# A lower bound on the energy of every unrestricted Hartree–Fock determinant with a given spin projection: 6 electrons in 5 orbitals of formaldoxime with its C–N–O angle at 115°

Formaldoxime (CH₃NO, SMILES C=NO), with its C–N–O angle set to 115°. Bond lengths in Å: C–N 1.26; N–O 1.39. We keep 6 electrons in 5 localized RHF/cc-pVDZ orbitals, and freeze the other 18. Filled in the mean field: 1 = σ(N–O), 2 = sp(N), 3 = π(C–N). Empty: 4 = π*(C–N), 5 = σ*(N–O).

H = Σ h_pq E_pq + ½ Σ (pq|rs) (E_pq E_rs − δ_qr E_ps), where E_pq = a†_p↑ a_q↑ + a†_p↓ a_q↓. It is defined by these rounded integrals, in millihartree, with h_pq = h_qp and (pq|rs) = (qp|rs) = (rs|pq). Any others are zero.
h11 = −3484, h22 = −3246, h33 = −2707, h44 = −2375, h55 = −2647, h12 = −190, h15 = −396, h25 = −57, h34 = 570
(11|11) = 797, (11|22) = 487, (11|33) = 410, (11|44) = 417, (11|55) = 722, (22|22) = 778, (22|33) = 480, (22|44) = 489, (22|55) = 549, (33|33) = 511, (33|44) = 507, (33|55) = 441, (44|44) = 532, (44|55) = 452, (55|55) = 725
(12|12) = 23, (13|13) = 13, (14|14) = 13, (15|15) = 204, (23|23) = 37, (24|24) = 46, (25|25) = 45, (34|34) = 153, (35|35) = 15, (45|45) = 20
(11|12) = 26, (11|15) = −41, (11|25) = 54, (11|34) = −120, (22|12) = 21, (22|15) = 142, (22|25) = −6, (22|34) = −168, (33|12) = 1, (33|15) = 97, (33|25) = −10, (33|34) = −44, (44|12) = 7, (44|15) = 95, (44|25) = −3, (44|34) = −28, (55|12) = 19, (55|15) = 9, (55|25) = 35, (55|34) = −139
(12|15) = 16, (12|25) = 28, (12|34) = −14, (13|14) = −12, (13|23) = 8, (13|24) = −10, (13|35) = 13, (13|45) = −15, (14|23) = −9, (14|24) = 12, (14|35) = −13, (14|45) = 14, (15|25) = −9, (15|34) = −52, (23|24) = −39, (23|35) = 7, (23|45) = −10, (24|35) = −10, (24|45) = 13, (25|34) = −10, (35|45) = −16

Proved bounds are rounded outwards, and the gaps between them come from the printed numbers. Means, estimates and other approximate numbers below are rounded one at a time, so a list of them can miss its exact total in the last digit, and one that shows as zero may just be small.

Let E be the lowest energy of any single determinant with three up and three down electrons, whose orbitals are real combinations of these and may differ between the spins. A self-consistent field calculation finds only a stationary point. The aim is to prove how far below it the global minimum can be.

## The energy as a quadratic polynomial

A determinant is described by a density matrix γ for each spin, which is symmetric, has γ² = γ, and has the number of electrons as its trace. The mean-field determinant |22200⟩ has the energy −11426. If δ↑ and δ↓ are the changes in γ from it, and δ is their sum, the energy changes by exactly
Σ_σ tr F_σ δ_σ + ½ Σ (pq|rs) δ_pq δ_rs − ½ Σ_σ Σ (pr|qs) δ_σpq δ_σrs.
Its Fock matrix F_σpq = h_pq + Σ (pq|rs)(γ↑ + γ↓)_rs − Σ (pr|qs) γ_σrs is
for both spins: F11 = −929, F22 = −594, F33 = −466, F44 = 239, F55 = 513, F12 = −149, F25 = 2, F34 = 1
The exchange term makes this polynomial non-convex. But we may add Σ_σ tr Λ_σ (γ_σ² − γ_σ) for any symmetric matrices Λ, as that is zero for every determinant. It adds tr Λ δ² to the quadratic part. If that makes it positive definite, completing the square gives a lower bound. We settle for the first such bound that comes within 2 millihartree of our upper bound, if one does.

## The natural multipliers

To cancel the linear terms among the filled orbitals and among the empty ones, take Λ = γ (μ − F) γ + (1 − γ)(F − μ)(1 − γ), where μ is free because the trace of δ_σ is zero. That leaves only the elements of F between filled and empty orbitals, which vanish at a stationary point. Choose μ to make the quadratic part as positive as possible:
for both spins, μ = −62: Λ11 = 867, Λ22 = 532, Λ33 = 404, Λ44 = 301, Λ55 = 575, Λ12 = 149

Two kinds of change are most likely to make the quadratic part negative, because they move the two spins oppositely and so cost no Coulomb energy. Let Δ = F_aa − F_ii, averaged over the spins that move. Rotating a filled orbital i towards an empty one a, with δ↑_ia = −δ↓_ia = x, gives 2x² (Δ − (ii|aa) − (ia|ia)). Moving occupation, with δ↑_aa = −δ↑_ii = −δ↓_aa = δ↓_ii = x, gives 2x² (Δ − ½ (ii|ii) − ½ (aa|aa) + (ia|ia)).

| i → a | Δ | bracket for rotating | bracket for moving occupation |
| --- | --- | --- | --- |
| 1 → 4 | 1168 | 738 | 516.5 |
| 1 → 5 | 1442 | 516 | 885 |
| 2 → 4 | 833 | 298 | 224 |
| 2 → 5 | 1107 | 513 | 400.5 |
| 3 → 4 | 705 | 45 | 336.5 |
| 3 → 5 | 979 | 523 | 376 |

An exact Cholesky factorization shows that the quadratic part is positive definite on traceless δ↑ and δ↓. Its lowest eigenvalue, for tr δ↑² + tr δ↓² = 1, is about 18. Completing the square on the linear terms that remain puts the polynomial's minimum at most 0.1 below −11426, so E ≥ −11426.1.

Going downhill numerically from 40 random starts gets only about 0.015 below the mean field, so we keep the mean-field determinant.

## What correlation adds

Let E′ be the lowest energy of any state of 6 electrons.

H is small enough to diagonalize numerically, so we use the ground state and its energy to choose a short trial state, allowing up to six configurations and 20 determinants in all. For an upper bound, mix these configurations, where |↑2↓↑↓⟩ means a†_1↑ a†_2↑ a†_2↓ a†_3↓ a†_4↑ a†_5↓ acting on the vacuum, and so on:
φ1 = |22200⟩
φ2 = |22020⟩
φ3 = |02202⟩
φ4 = |↑2↑↓↓⟩ − 2|↑2↓↑↓⟩ + |↑2↓↓↑⟩ + |↓2↑↑↓⟩ − 2|↓2↑↓↑⟩ + |↓2↓↑↑⟩
The determinant |22200⟩ has the energy −2·3484 − 2·3246 − 2·2707 + 797 + 778 + 511 + 4·487 + 4·410 + 4·480 − 2·23 − 2·13 − 2·37 = −11426. By the Slater–Condon rules, the lower triangle of ⟨φi|H + 11426|φj⟩ is
φ1: 0
φ2: 153, 731
φ3: 204, 0, 1926
φ4: −312, −222, −222, 17688
Take ψ′ = 50 φ1 − 10 φ2 − 5 φ3 + φ4. Then ⟨ψ′|H + 11426|ψ′⟩ = −140602 and ⟨ψ′|ψ′⟩ = 2637, so E′ ≤ −11426 − 140602/2637 ≤ −11479.3.

So no such determinant comes within 53.2 of the true energy.

## Result

So −11426.1 ≤ E ≤ −11426.0 is proved for this Hamiltonian. No such determinant is more than 0.1 below the mean-field one.

# The same method for 6 electrons in 5 orbitals of the triplet C[C]S

The triplet C₂H₄S (SMILES C[C]S, with its heavy atoms numbered from the left). Bond lengths in Å: C2–S 1.67. We keep 6 electrons in 5 localized ROHF/cc-pVDZ orbitals of the triplet, and freeze the other 26. Filled in the mean field: 1 = σ(C2–S), 2 = p(S). Half filled: 3 = sp(C2), 4 = p(C2). Empty: 5 = σ*(C2–S). Only the repulsion integrals that round to at least 10 millihartree in size are kept, and the mean field of the others is included in h.

H = Σ h_pq E_pq + ½ Σ (pq|rs) (E_pq E_rs − δ_qr E_ps), where E_pq = a†_p↑ a_q↑ + a†_p↓ a_q↓. It is defined by these rounded integrals, in units of 5 millihartree, with h_pq = h_qp and (pq|rs) = (qp|rs) = (rs|pq). Any others are zero.
h11 = −630, h22 = −442, h33 = −448, h44 = −451, h55 = −424, h12 = 2, h13 = −1, h14 = 3, h15 = −34, h23 = 26, h24 = −11, h25 = −2, h34 = −2, h35 = −9, h45 = 4
(11|11) = 134, (11|22) = 82, (11|33) = 87, (11|44) = 92, (11|55) = 111, (22|22) = 90, (22|33) = 59, (22|44) = 58, (22|55) = 78, (33|33) = 109, (33|44) = 93, (33|55) = 84, (44|44) = 103, (44|55) = 87, (55|55) = 105
(12|12) = 7, (13|13) = 7, (14|14) = 9, (15|15) = 24, (23|23) = 6, (24|24) = 2, (25|25) = 4, (34|34) = 8, (35|35) = 6, (45|45) = 5
(11|13) = −3, (11|15) = 12, (11|23) = −6, (11|24) = 2, (11|35) = 4, (11|45) = −2, (22|13) = −5, (22|15) = −9, (22|23) = 7, (22|24) = −3, (22|25) = −2, (22|35) = 6, (33|12) = −3, (33|13) = 10, (33|15) = 18, (33|23) = −13, (33|24) = 4, (33|25) = 3, (33|35) = −4, (44|13) = 5, (44|14) = −2, (44|15) = 21, (44|23) = −11, (44|24) = 5, (44|25) = 2, (44|35) = −4, (44|45) = −2, (55|12) = 2, (55|13) = −3, (55|15) = 12, (55|23) = −4, (55|24) = 2
(12|13) = −3, (12|25) = −3, (12|35) = −2, (13|15) = 5, (13|23) = −3, (14|34) = 4, (14|45) = 5, (15|23) = −8, (15|24) = 3, (15|25) = 2, (15|35) = −5, (23|24) = −2, (23|35) = 3, (24|34) = −2, (34|45) = 2

Let E be the lowest energy of any single determinant with four up and two down electrons, whose orbitals are real combinations of these and may differ between the spins.

## The energy as a quadratic polynomial

The mean-field determinant |22↑↑0⟩ has the energy −1852.
Its Fock matrix F_σpq = h_pq + Σ (pq|rs)(γ↑ + γ↓)_rs − Σ (pr|qs) γ_σrs is
for spin up: F11 = −176, F22 = −86, F33 = −84, F44 = −77, F55 = 86, F12 = 2, F13 = −13, F14 = 3, F15 = −3, F23 = 15, F24 = −6, F25 = −2
for spin down: F11 = −160, F22 = −78, F33 = 33, F44 = 34, F55 = 97, F12 = −1, F13 = 1, F14 = 1, F15 = 2, F24 = −1, F25 = 1, F35 = −2, F45 = −2

## The natural multipliers

Choose μ to make the quadratic part as positive as possible:
for spin up, μ = 38: Λ11 = 214, Λ22 = 124, Λ33 = 122, Λ44 = 115, Λ55 = 48, Λ12 = −2, Λ13 = 13, Λ14 = −3, Λ23 = −15, Λ24 = 6
for spin down, μ = −31: Λ11 = 129, Λ22 = 47, Λ33 = 64, Λ44 = 65, Λ55 = 128, Λ12 = 1, Λ35 = −2, Λ45 = −2

When only one spin can move, either kind gives x² (Δ − (ii|aa) + (ia|ia)).

| i → a | Δ | bracket for rotating | bracket for moving occupation |
| --- | --- | --- | --- |
| 1 → 3, down only | 193 | 113 | 113 |
| 1 → 4, down only | 194 | 111 | 111 |
| 1 → 5 | 259.5 | 124.5 | 164 |
| 2 → 3, down only | 111 | 58 | 58 |
| 2 → 4, down only | 112 | 56 | 56 |
| 2 → 5 | 173.5 | 91.5 | 80 |
| 3 → 5, up only | 170 | 92 | 92 |
| 4 → 5, up only | 163 | 81 | 81 |

An exact Cholesky factorization shows that the quadratic part is positive definite on traceless δ↑ and δ↓. Its lowest eigenvalue, for tr δ↑² + tr δ↓² = 1, is about 16. Completing the square on the linear terms that remain puts the polynomial's minimum at most 0.21 below −1852, so E ≥ −1852.21.

## A lower determinant

Going downhill numerically from 40 random starts, and keeping the lowest result, leads to these orbitals, as unnormalized combinations of orbitals 1 to 5:
for spin up: (1, 0, 0, 0, 0.02), (0, 1, 0, 0, 0.02), (0, 0, 1, 0, 0) and (0, 0, 0, 1, 0)
for spin down: (1, 0, −0.01, −0.01, −0.02) and (0, 1, 0, 0.02, −0.01)
Its occupations are about (2.00, 2.00, 1.00, 1.00, 0.00), and its mean of S² is about 2.00. Evaluating its energy exactly gives E ≤ −1852.19, which is about 0.19 below the mean field.

## What correlation adds

Let E′ be the lowest energy of any state of 6 electrons.

H is small enough to diagonalize numerically, so we use the ground state and its energy to choose a short trial state, allowing up to six configurations and 20 determinants in all. For an upper bound, mix these configurations, where |22↑↑0⟩ means a†_1↑ a†_1↓ a†_2↑ a†_2↓ a†_3↑ a†_4↑ acting on the vacuum, and so on:
φ1 = |22↑↑0⟩
φ2 = |02↑↑2⟩
φ3 = |↑↑2↑↓⟩ − |↓↑2↑↑⟩
φ4 = |↑2↑↑↓⟩ − 2|↑2↑↓↑⟩ + |↓2↑↑↑⟩
φ5 = |↑20↑2⟩
φ6 = |022↑↑⟩
The determinant |22↑↑0⟩ has the energy −2·630 − 2·442 − 448 − 451 + 134 + 90 + 4·82 + 2·87 + 2·92 + 2·59 + 2·58 + 93 − 2·7 − 7 − 9 − 6 − 2 − 8 = −1852. By the Slater–Condon rules, the lower triangle of ⟨φi|H + 1852|φj⟩ is
φ1: 0
φ2: 24, 362
φ3: 16, 14, 509
φ4: 15, −15, 3, 981
φ5: 5, −11, 3, 3, 259
φ6: 5, −5, 3, −14, 0, 308
Take ψ′ = 100 φ1 − 7 φ2 − 3 φ3 − 2 φ4 − 2 φ5 − 2 φ6. Then ⟨ψ′|H + 1852|ψ′⟩ = −24949 and ⟨ψ′|ψ′⟩ = 10099, so E′ ≤ −1852 − 24949/10099 ≤ −1854.47.

So no such determinant comes within 2.26 of the true energy.

## Result

So −1852.21 ≤ E ≤ −1852.19 is proved for this Hamiltonian. No such determinant is more than 0.02 below the one that was found.

# The same method for 6 electrons in 5 orbitals of the triplet C[C]S with its C2–S bond stretched to 2.25 Å

The triplet C₂H₄S (SMILES C[C]S, with its heavy atoms numbered from the left), with its C2–S bond stretched from 1.67 to 2.25 Å. We keep 6 electrons in 5 localized ROHF/cc-pVDZ orbitals of the triplet, and freeze the other 26. Filled in the mean field: 1 = σ(C2–S), 2 = p(S). Half filled: 3 = sp(C2), 4 = p(C2). Empty: 5 = σ*(C2–S).

H = Σ h_pq E_pq + ½ Σ (pq|rs) (E_pq E_rs − δ_qr E_ps), where E_pq = a†_p↑ a_q↑ + a†_p↓ a_q↓. It is defined by these rounded integrals, in units of 5 millihartree, with h_pq = h_qp and (pq|rs) = (qp|rs) = (rs|pq). Any others are zero.
h11 = −491, h22 = −389, h33 = −419, h44 = −406, h55 = −408, h12 = 1, h13 = −14, h15 = −28, h23 = 8, h24 = −2, h25 = −2, h35 = −13, h45 = 1
(11|11) = 99, (11|22) = 69, (11|33) = 78, (11|44) = 79, (11|55) = 91, (22|22) = 92, (22|33) = 47, (22|44) = 43, (22|55) = 64, (33|33) = 109, (33|44) = 96, (33|55) = 84, (44|44) = 111, (44|55) = 87, (55|55) = 96
(12|12) = 4, (13|13) = 10, (14|14) = 7, (15|15) = 23, (23|23) = 2, (25|25) = 3, (34|34) = 9, (35|35) = 10, (45|45) = 5
(11|13) = 1, (11|15) = 10, (11|23) = −2, (11|25) = 1, (11|35) = 6, (22|13) = −9, (22|15) = −14, (22|23) = 5, (22|24) = −1, (22|25) = −2, (22|35) = 11, (33|12) = −2, (33|13) = 17, (33|15) = 18, (33|23) = −6, (33|24) = 1, (33|25) = 2, (33|35) = −10, (33|45) = −1, (44|13) = 14, (44|15) = 25, (44|23) = −5, (44|24) = 1, (44|25) = 3, (44|35) = −9, (44|45) = −1, (55|12) = 1, (55|13) = 3, (55|15) = 15, (55|23) = −2, (55|25) = 1, (55|35) = −1
(12|13) = −1, (12|23) = −1, (12|25) = −3, (12|35) = −1, (13|15) = 10, (13|23) = −2, (13|25) = 1, (13|35) = −4, (14|34) = 5, (14|45) = 4, (15|23) = −4, (15|24) = 1, (15|25) = 2, (15|35) = −7, (23|25) = 1, (23|35) = 2, (24|34) = −1, (25|35) = −1, (34|45) = 1

Let E be the lowest energy of any single determinant with four up and two down electrons, whose orbitals are real combinations of these and may differ between the spins.

## The energy as a quadratic polynomial

The mean-field determinant |22↑↑0⟩ has the energy −1564.
Its Fock matrix F_σpq = h_pq + Σ (pq|rs)(γ↑ + γ↓)_rs − Σ (pr|qs) γ_σrs is
for spin up: F11 = −118, F22 = −75, F33 = −94, F44 = −82, F55 = 32, F12 = 1, F13 = −21, F23 = 6, F24 = −2, F25 = 1
for spin down: F11 = −101, F22 = −73, F33 = 24, F44 = 38, F55 = 47, F12 = −1, F13 = 1, F23 = −1, F24 = −1, F25 = 3, F35 = −9, F45 = −1

## The natural multipliers

Choose μ to make the quadratic part as positive as possible:
for spin up, μ = −13: Λ11 = 105, Λ22 = 62, Λ33 = 81, Λ44 = 69, Λ55 = 45, Λ12 = −1, Λ13 = 21, Λ23 = −6, Λ24 = 2
for spin down, μ = −19: Λ11 = 82, Λ22 = 54, Λ33 = 43, Λ44 = 57, Λ55 = 66, Λ12 = 1, Λ35 = −9, Λ45 = −1

| i → a | Δ | bracket for rotating | bracket for moving occupation |
| --- | --- | --- | --- |
| 1 → 3, down only | 125 | 57 | 57 |
| 1 → 4, down only | 139 | 67 | 67 |
| 1 → 5 | 149 | 35 | 74.5 |
| 2 → 3, down only | 97 | 52 | 52 |
| 2 → 4, down only | 111 | 68 | 68 |
| 2 → 5 | 113.5 | 46.5 | 22.5 |
| 3 → 5, up only | 126 | 52 | 52 |
| 4 → 5, up only | 114 | 32 | 32 |

Here the quadratic part isn't positive. Its lowest eigenvalue, for tr δ↑² + tr δ↓² = 1, is about −0.14. For example, with the nonzero elements
δ↑11 = 1, δ↑22 = 9, δ↑33 = −6, δ↑44 = −1, δ↑55 = −3, δ↑13 = −2, δ↑15 = −5, δ↑23 = 2, δ↑35 = 6, δ↓11 = −1, δ↓22 = −12, δ↓33 = 20, δ↓44 = −5, δ↓55 = −2, δ↓12 = 1, δ↓13 = 7, δ↓15 = 2, δ↓23 = −4, δ↓25 = −1, δ↓34 = −1
it is −33. Either there is a lower determinant, or these multipliers are too weak to show that there isn't.

Going downhill numerically from 40 random starts finds nothing that is even a millihartree lower.

## Using the limits on the occupations

So far nothing says directly that each occupation lies between 0 and 1. The term (pp|pp) δ↑_pp δ↓_pp can then be negative even for a filled or an empty orbital, by taking one spin's occupation outside that range. But γ↑_pp γ↓_pp and (1 − γ↑_pp)(1 − γ↓_pp) are nonnegative, so we may subtract multiples of them, which cancels part of that term. Tuning for the most positive quadratic part, with a penalty on large multiples, and then rounding, subtract
59(1 − γ↑22)(1 − γ↓22) + 14 γ↑55 γ↓55

Use the same rule for Λ. Choose μ to make the quadratic part as positive as possible, and round:
for spin up, μ = −19: Λ11 = 99, Λ22 = 56, Λ33 = 75, Λ44 = 63, Λ55 = 51, Λ12 = −1, Λ13 = 21, Λ23 = −6, Λ24 = 2
for spin down, μ = −26: Λ11 = 75, Λ22 = 47, Λ33 = 50, Λ44 = 64, Λ55 = 73, Λ12 = 1, Λ35 = −9, Λ45 = −1

An exact Cholesky factorization shows that the quadratic part is positive definite on traceless δ↑ and δ↓. Its lowest eigenvalue, for tr δ↑² + tr δ↓² = 1, is about 3.8. Completing the square on the linear terms that remain puts the polynomial's minimum at most 0.22 below −1564, so E ≥ −1564.22.

## What correlation adds

Let E′ be the lowest energy of any state of 6 electrons.

H is small enough to diagonalize numerically, so we use the ground state and its energy to choose a short trial state, allowing up to six configurations and 20 determinants in all. For an upper bound, mix these configurations, where |22↑↑0⟩ means a†_1↑ a†_1↓ a†_2↑ a†_2↓ a†_3↑ a†_4↑ acting on the vacuum, and so on:
φ1 = |22↑↑0⟩
φ2 = |02↑↑2⟩
φ3 = |022↑↑⟩
φ4 = |↑20↑2⟩
φ5 = 2|↑2↑↓↑⟩ − |↑2↓↑↑⟩ − |↓2↑↑↑⟩
φ6 = 2|2↑↑↑↓⟩ − |2↑↓↑↑⟩ − |2↓↑↑↑⟩
The determinant |22↑↑0⟩ has the energy −2·491 − 2·389 − 419 − 406 + 99 + 92 + 4·69 + 2·78 + 2·79 + 2·47 + 2·43 + 96 − 2·4 − 10 − 7 − 2 − 9 = −1564. By the Slater–Condon rules, the lower triangle of ⟨φi|H + 1564|φj⟩ is
φ1: 0
φ2: 23, 175
φ3: 10, −12, 153
φ4: 7, −9, −4, 131
φ5: −12, 17, 8, 4, 449
φ6: 9, 0, 0, −3, 6, 392
Take ψ′ = 50 φ1 − 7 φ2 − 4 φ3 − 3 φ4 + 2 φ5 − φ6. Then ⟨ψ′|H + 1564|ψ′⟩ = −12950 and ⟨ψ′|ψ′⟩ = 2604, so E′ ≤ −1564 − 12950/2604 ≤ −1568.97.

So no such determinant comes within 4.75 of the true energy.

## Result

So −1564.22 ≤ E ≤ −1564.00 is proved for this Hamiltonian. No such determinant is more than 0.22 below the mean-field one.

# The same method for 6 electrons in 5 orbitals of the triplet C[C]S with its C2–S bond stretched to 2.70 Å

The triplet C₂H₄S (SMILES C[C]S, with its heavy atoms numbered from the left), with its C2–S bond stretched from 1.67 to 2.70 Å. We keep 6 electrons in 5 localized ROHF/cc-pVDZ orbitals of the triplet, and freeze the other 26. Filled in the mean field: 1 = sp(C2), 2 = p(S). Half filled: 3 = p′(S), 4 = p(C2). Empty: 5 = p′(C2).

H = Σ h_pq E_pq + ½ Σ (pq|rs) (E_pq E_rs − δ_qr E_ps), where E_pq = a†_p↑ a_q↑ + a†_p↓ a_q↓. It is defined by these rounded integrals, in units of 5 millihartree, with h_pq = h_qp and (pq|rs) = (qp|rs) = (rs|pq). Any others are zero.
h11 = −459, h22 = −368, h33 = −378, h44 = −377, h55 = −387, h12 = −5, h13 = −4, h15 = −17, h23 = 3, h24 = −1, h25 = −5, h34 = 1, h35 = 3
(11|11) = 119, (11|22) = 44, (11|33) = 53, (11|44) = 101, (11|55) = 107, (22|22) = 92, (22|33) = 81, (22|44) = 37, (22|55) = 41, (33|33) = 89, (33|44) = 43, (33|55) = 47, (44|44) = 110, (44|55) = 103, (55|55) = 120
(12|12) = 1, (13|13) = 7, (14|14) = 17, (15|15) = 17, (23|23) = 5, (25|25) = 1, (34|34) = 1, (35|35) = 3, (45|45) = 6
(11|12) = 1, (11|13) = 16, (11|15) = 4, (11|23) = −1, (11|24) = 1, (11|25) = 5, (11|35) = −7, (22|13) = −10, (22|15) = 3, (22|24) = −1, (22|25) = −5, (22|35) = 7, (33|13) = −9, (33|15) = 2, (33|24) = −1, (33|25) = −3, (33|35) = 7, (44|12) = 1, (44|13) = 15, (44|14) = −1, (44|15) = 3, (44|23) = −1, (44|24) = 1, (44|25) = 5, (44|35) = −7, (55|12) = 1, (55|13) = 15, (55|15) = 4, (55|23) = −2, (55|24) = 1, (55|25) = 6, (55|35) = −8
(12|15) = 2, (12|23) = −1, (13|15) = −3, (13|25) = 2, (13|35) = −4, (14|34) = 4, (14|45) = 1, (15|35) = 4, (25|35) = −1, (34|45) = −1

Let E be the lowest energy of any single determinant with four up and two down electrons, whose orbitals are real combinations of these and may differ between the spins.

## The energy as a quadratic polynomial

The mean-field determinant |22↑↑0⟩ has the energy −1467.
Its Fock matrix F_σpq = h_pq + Σ (pq|rs)(γ↑ + γ↓)_rs − Σ (pr|qs) γ_σrs is
for spin up: F11 = −123, F22 = −76, F33 = −80, F44 = −76, F55 = 32, F12 = −3, F13 = 4, F15 = 1, F24 = −1, F34 = 1
for spin down: F11 = −99, F22 = −71, F33 = 10, F44 = 35, F55 = 41, F12 = −3, F13 = −1, F14 = −1, F15 = −2, F34 = 1, F35 = 6

## The natural multipliers

Choose μ to make the quadratic part as positive as possible:
for spin up, μ = −20: Λ11 = 103, Λ22 = 56, Λ33 = 60, Λ44 = 56, Λ55 = 52, Λ12 = 3, Λ13 = −4, Λ24 = 1, Λ34 = −1
for spin down, μ = −30: Λ11 = 69, Λ22 = 41, Λ33 = 40, Λ44 = 65, Λ55 = 71, Λ12 = 3, Λ34 = 1, Λ35 = 6

| i → a | Δ | bracket for rotating | bracket for moving occupation |
| --- | --- | --- | --- |
| 1 → 3, down only | 109 | 63 | 63 |
| 1 → 4, down only | 134 | 50 | 50 |
| 1 → 5 | 147.5 | 23.5 | 45 |
| 2 → 3, down only | 81 | 5 | 5 |
| 2 → 4, down only | 106 | 69 | 69 |
| 2 → 5 | 110 | 68 | 5 |
| 3 → 5, up only | 112 | 68 | 68 |
| 4 → 5, up only | 108 | 11 | 11 |

Here the quadratic part isn't positive. Its lowest eigenvalue, for tr δ↑² + tr δ↓² = 1, is about −4.0. For example, with the nonzero elements
δ↑22 = 2, δ↑33 = 2, δ↑44 = 1, δ↑55 = −5, δ↑35 = 1, δ↓11 = 1, δ↓22 = −2, δ↓33 = −2, δ↓55 = 3, δ↓13 = 1, δ↓35 = −1
it is −86. Either there is a lower determinant, or these multipliers are too weak to show that there isn't.

## A lower determinant

Going downhill numerically from 40 random starts, and keeping the lowest result, leads to these orbitals, as unnormalized combinations of orbitals 1 to 5:
for spin up: (1, 0, 0, 0, −0.07), (0, 1, 0, 0, 0), (0, 0, 1, 0, −0.03) and (0, 0, 0, 1, −0.01)
for spin down: (1, 0, −0.01, 0.02, 0.09) and (0, 1, 0.04, 0, 0)
Its occupations are about (1.99, 2.00, 1.00, 1.00, 0.01), and its mean of S² is about 2.03. Evaluating its energy exactly gives E ≤ −1467.27, which is about 0.27 below the mean field.

Its Fock matrix, which the working uses unrounded, has these elements, apart from any that round to zero:
for spin up: F11 = −122, F22 = −76.2, F33 = −80.3, F44 = −75.7, F55 = 31.8, F12 = −2.4, F13 = 3.4, F14 = 0.8, F15 = 10.7, F23 = 0.4, F24 = −0.9, F34 = 1.1, F35 = 2.9, F45 = 1
for spin down: F11 = −98.5, F22 = −71, F33 = 10.2, F44 = 35.1, F55 = 40, F12 = −3.2, F13 = 0.6, F14 = −2.7, F15 = −12.7, F23 = −3.2, F25 = −0.4, F34 = 0.9, F35 = 4.5, F45 = −0.3

With the same rule for Λ about this determinant, the best choice is μ = −20 for spin up and μ = −30 for spin down.

The quadratic part's lowest eigenvalue is then about −3.7, which isn't enough.

## Using the limits on the occupations

Tuning for the most positive quadratic part, with a penalty on large multiples, and then rounding, subtract
2(1 − γ↑11)(1 − γ↓11) + 24(1 − γ↑22)(1 − γ↓22) + 23 γ↑55 γ↓55

With the same rule for Λ about this determinant, the best choice is μ = −19 for spin up and μ = −35 for spin down.

The quadratic part's lowest eigenvalue is then about −0.00025, which isn't enough.

## Tuning all the multipliers

Large enough multipliers always make the quadratic part positive, but they leave a linear term, and completing the square then costs something. Tuning all the multipliers numerically for the best bound, with a safety margin so that the quadratic part stays positive when they are rounded, gives
for spin up: Λ11 = 103.7, Λ22 = 57.3, Λ33 = 61.6, Λ44 = 56.8, Λ55 = 51.8, Λ12 = 2.4, Λ13 = −3.2, Λ14 = −0.7, Λ15 = −3.5, Λ23 = −0.4, Λ24 = 0.9, Λ25 = −0.2, Λ34 = −1.1, Λ35 = −0.1
for spin down: Λ11 = 64.7, Λ22 = 36, Λ33 = 45.5, Λ44 = 70.3, Λ55 = 76.2, Λ12 = 3.2, Λ13 = −0.5, Λ14 = −0.1, Λ15 = −1, Λ23 = 0.7, Λ25 = 0.1, Λ34 = 0.8, Λ35 = 4.4, Λ45 = −0.1
and, in place of any earlier ones, the nonnegative products to subtract are 22.4(1 − γ↑22)(1 − γ↓22) + 17 γ↑55 γ↓55.

An exact Cholesky factorization shows that the quadratic part is positive definite on traceless δ↑ and δ↓. Its lowest eigenvalue, for tr δ↑² + tr δ↓² = 1, is about 0.34. Completing the square on the linear terms that remain puts the polynomial's minimum at most 0.01 below −1467.27, so E ≥ −1467.28.

## What correlation adds

Let E′ be the lowest energy of any state of 6 electrons.

H is small enough to diagonalize numerically, so we use the ground state and its energy to choose a short trial state, allowing up to six configurations and 20 determinants in all. For an upper bound, mix these configurations, where |22↑↑0⟩ means a†_1↑ a†_1↓ a†_2↑ a†_2↓ a†_3↑ a†_4↑ acting on the vacuum, and so on:
φ1 = |22↑↑0⟩
φ2 = |02↑↑2⟩
φ3 = |↑2↑↑↓⟩ + |↑2↑↓↑⟩ − 2|↑2↓↑↑⟩
φ4 = |↑20↑2⟩
φ5 = |↑↑2↑↓⟩ − 2|↑↓2↑↑⟩ + |↓↑2↑↑⟩
φ6 = |022↑↑⟩
The determinant |22↑↑0⟩ has the energy −2·459 − 2·368 − 378 − 377 + 119 + 92 + 4·44 + 2·53 + 2·101 + 2·81 + 2·37 + 43 − 2·1 − 7 − 17 − 5 − 1 = −1467. By the Slater–Condon rules, the lower triangle of ⟨φi|H + 1467|φj⟩ is
φ1: 0
φ2: 17, 140
φ3: −11, 10, 242
φ4: −4, 14, 12, 137
φ5: 6, 0, −4, 0, 233
φ6: −3, 9, 28, −4, 9, 134
Take ψ′ = 50 φ1 − 6 φ2 + 2 φ3 + 2 φ4 − φ5 + φ6. Then ⟨ψ′|H + 1467|ψ′⟩ = −7671 and ⟨ψ′|ψ′⟩ = 2571, so E′ ≤ −1467 − 7671/2571 ≤ −1469.98.

So no such determinant comes within 2.7 of the true energy.

## Result

So −1467.28 ≤ E ≤ −1467.27 is proved for this Hamiltonian. No such determinant is more than 0.01 below the one that was found.